Exactly solvable pieces for the spin-1/2 Heisenberg model on a partly bond-decorated lonsdaleite lattice, J = (1, 2/3)

Spins 1/2 sit on the infinite lonsdaleite lattice with an extra site on each bond of one kind. Its 3D cell has ten sites (A1 to A4, B1 to B6), and B1(1,0,0) is B1 shifted by (1,0,0) cells. Each cell's 14 bonds form two symmetry classes:
class 1, J₁ = 1: A1–B1, A1–B2, A1–B3, A2–B1(1,0,0), A2–B2(0,−1,0), A2–B3, A3–B4, A3–B5(1,0,0), A3–B6(0,−1,0), A4–B4, A4–B5, A4–B6 (making sheets)
class 2, J₂ = 2/3: A1–A4(0,0,1), A2–A3 (original bonds, making dimers)
H = Σ J Sᵢ·Sⱼ counts each bond once, with ħ = 1. Bound the ground-state energy per site, e.

Decimal bounds are rounded outwards (lower ones down, upper ones up). Gaps and percentages come from the printed numbers.

Let cₖ be the mean of ⟨S·S⟩ over class k. The classes have 6/5 and 1/5 bonds per site, so e = (6/5)c₁ + (2/15)c₂. An operator inequality on a small piece, averaged over its symmetry copies, constrains c₁ and c₂ in any state. Minimizing e under such constraints gives a lower bound. A piece's sites are numbered as listed, and a sum of spins shares its letter with its quantum number.

Single bonds allow −3/4 ≤ c₁, c₂ ≤ 1/4, so e ≥ −1, with the optimum c = (−3/4, −3/4).

Stars.
(a) On the three-arm star {A1, B1, B2, B3}, K = S₂+S₃+S₄ and T = S₁+K give S₁·K = (1/2)T(T+1) − (1/2)K(K+1) − 3/8, with minimum −5/4 at (K, T) = (3/2, 1) (next −3/4 at (1/2, 0), then 1/4 at (1/2, 1)). Its three bonds of class 1 give 3c₁ ≥ −5/4, which the last optimum's −9/4 violates.
(b) On the four-arm star {A1, B1, B2, B3, A4(0,0,1)}, K = S₂+S₃+S₄+S₅ and T = S₁+K give S₁·K = (1/2)T(T+1) − (1/2)K(K+1) − 3/8, with minimum −3/2 at (K, T) = (2, 3/2) (next −1 at (1, 1/2), then 0 at (0, 1/2)). Its bonds 1–2, 1–3, 1–4 (class 1) and 1–5 (class 2) give 3c₁ + c₂ ≥ −3/2, which the last optimum's −3 violates.
By (a) and (b), e = (4/15)(3c₁) + (2/15)(3c₁ + c₂) ≥ −1/3 − 1/5 = −8/15, now at c = (−5/12, −1/4).

Trial states give upper bounds.
Put A3, A4, B1, B2 and B3 down and A1, A2, B4, B5 and B6 up in every cell. Then 12 of 12 and 2 of 2 bonds are antiparallel, so c = (−1/4, −1/4) and e ≤ −1/3 < −0.3333.
On each antiparallel bond of class 1, with i up and j down, now apply exp(−2iθ SˣᵢSʸⱼ), and write s = sin θ, u = cos θ. These gates commute, and a partner of spin S shortens a site's mean spin by u^(2S). Summing 2S over a site's partners gives m = 3 (A1, A2, A3, A4) and 2 (B1, B2, B3, B4, B5, B6). With g = uᵐ⁻¹, a gated bond's ⟨S·S⟩ is multiplied by gᵢgⱼ + s(gᵢ + gⱼ), and any other's by u^(2S) for each partner that its ends don't share:
  c₁ = −(1/4)u³ − (1/4)su − (1/4)su²
  c₂ = −(1/4)u⁶
At s = 0.4, c ≈ (−0.36812, −0.14818) and e ≤ −0.4615.
Or isolate the two-arm stars {A1, B1, B2} and {A4, B5, B6} and the bonds {A2, B3} and {A3, B4}, repeated in every cell. Rotation-averaged ground states make all other bonds vanish. On {A1, B1, B2}, K = S₂+S₃ and T = S₁+K give S₁·K = (1/2)T(T+1) − (1/2)K(K+1) − 3/8, with minimum −1 at (K, T) = (1, 1/2). So e ≤ (−2 × 1 − 2 × 3/4)/10 = −7/20 = −0.35.

Each row keeps the pieces above it, except in the last column. Gaps run from the exact fractions above to the −0.4615 of the gated state, relative to its magnitude.
pieces added | inequalities kept for these pieces (the strongest for each left side) | e ≥ | gap | e ≥ from these and single bonds
single bonds | 4 | −1.0000 | 117% | −1.0000
stars | 4 | −0.5334 | 16% | −0.5334
Of the inequalities kept in all rows together, two aren't printed above, as no bound in the table needs them.

So −0.5334 ≤ e ≤ −0.4615. The gated state leaves slack 0.1456 in (a) and 0.2475 in (b). Multiplied by 4/15 and 2/15, that is 54% and 46% of the gap of 0.0719. With e ≤ −0.4615, the inequalities above force −0.417 ≤ c₁ ≤ −0.326; c₂ ≥ −0.520. Separable pairs have c₁ ≥ −1/4, so there are entangled bonds in class 1.